A stack of four layers of electrons

Fermions with the Coulomb interaction fill parallel planes, each with density 1/(πr_s²) and a neutralizing background in that plane, with no tunnelling. In Hartree units, we bound the ground-state energy per particle, ε, for d = 8, 20 and 40.

Layer | Height z | Charge | r_s | Flavours | Principal masses
1 | 0 | −1 | 30 | 1 | 5, 20
2 | d | −1 | 30 | 2 | 1
3 | 3d | −1 | 20 | 2 | 1, 5
4 | 4d | −1 | 15 | 2 | 1, 2

Bounds on ε are rounded outwards (lower ones down, upper ones up). Gaps and the trial's gain come from the printed numbers.

A layer with ν flavours has kinetic energy at least t = 1/(ν m r_s²), and its Fermi sea has the exchange energy −8/(3π√ν r_s), with m the masses' geometric mean and exchange reduced by the ellipse. From above, each layer is independently a sea, a polarized sea or a crystal (a polarized determinant of Gaussians on a triangular lattice). Let x be its share of the particles.

Layer | Share x | t | Exchange | Best state | Kinetic | Potential
1 | 4/33 | 0.000111 | −0.0275 | crystal | 0.00100 | −0.03592
2 | 4/33 | 0.000556 | −0.0200 | crystal | 0.00308 | −0.03426
3 | 9/33 | 0.000559 | −0.0288 | crystal | 0.00415 | −0.05139
4 | 16/33 | 0.001571 | −0.0397 | crystal | 0.00789 | −0.06753
So Σxt = 0.00100 and ε ≤ −0.0498.

From below (Onsager, Lieb–Narnhofer), smear each charge of layer i, and its background, over a ball of radius Rᵢ, and let zᵢⱼ be the layers' distances. By Newton's theorem that can only lower repulsion. The smeared energy is positive, once the self-energies 3x/(5R) are added. A sheet's potential is −2πn|z|, so unsmearing the backgrounds costs xᵢ⟨|zᵢⱼ + h − h′| − zᵢⱼ⟩/r_s,j² for each ordered pair of layers, h and h′ being heights in their balls. Within a layer that's 18xR/(35r_s²). For hollow shells 3/5 and 18/35 become 1/2 and 2/3.

d = 8 | 1 | 2 | 3 | 4
R | 22.2 | 19.5 | 14 | 13.8
R/r_s | 0.74 | 0.65 | 0.70 | 0.92
self-energy | 0.00328 | 0.00373 | 0.01169 | 0.02108
own background | 0.00154 | 0.00135 | 0.00491 | 0.01529
The overlap 3–4 (14 + 13.8 > 8) costs 0.00425, 1–2 (22.2 + 19.5 > 8) costs 0.00122, 2–3 (19.5 + 14 > 16) costs 0.00033, 1–3 (22.2 + 14 > 24) costs 0.00005 and 2–4 (19.5 + 13.8 > 24) costs 0.00003. The remaining overlap 1–4 costs less than 0.00001. So ε ≥ 0.00100 − 0.03978 − 0.02309 − 0.00589, which certifies −0.0678.

d = 20 | 1 | 2 | 3 | 4
R | 26.5 | 26.4 | 18.9 | 15.5
R/r_s | 0.88 | 0.88 | 0.95 | 1.0
self-energy | 0.00274 | 0.00275 | 0.00866 | 0.01877
own background | 0.00184 | 0.00183 | 0.00663 | 0.01718
The overlap 1–2 (26.5 + 26.4 > 20) costs 0.00049 and 3–4 (18.9 + 15.5 > 20) costs 0.00048. The remaining overlap 2–3 costs less than 0.00001. So ε ≥ 0.00100 − 0.03292 − 0.02748 − 0.00098, which certifies −0.0604.

d = 40 | 1 | 2 | 3 | 4
R | 30.9 | 30.9 | 21.6 | 16.2
R/r_s | 1.0 | 1.0 | 1.1 | 1.1
self-energy | 0.00235 | 0.00235 | 0.00758 | 0.01796
own background | 0.00214 | 0.00214 | 0.00757 | 0.01795
The overlap 1–2 (30.9 + 30.9 > 40) costs 0.00004. So ε ≥ 0.00100 − 0.03024 − 0.02980 − 0.00004, which certifies −0.0591.

ε ≥ | d = 8 | d = 20 | d = 40
equal shells | −0.0721 (R = 12) | −0.0643 (R = 14.3) | −0.0634 (R = 15.5)
unequal shells | −0.0709 | −0.0629 | −0.0615
unequal balls | −0.0678 | −0.0604 | −0.0591
best gap/0.0508, the trial's gain over Σxt | 35% | 21% | 18%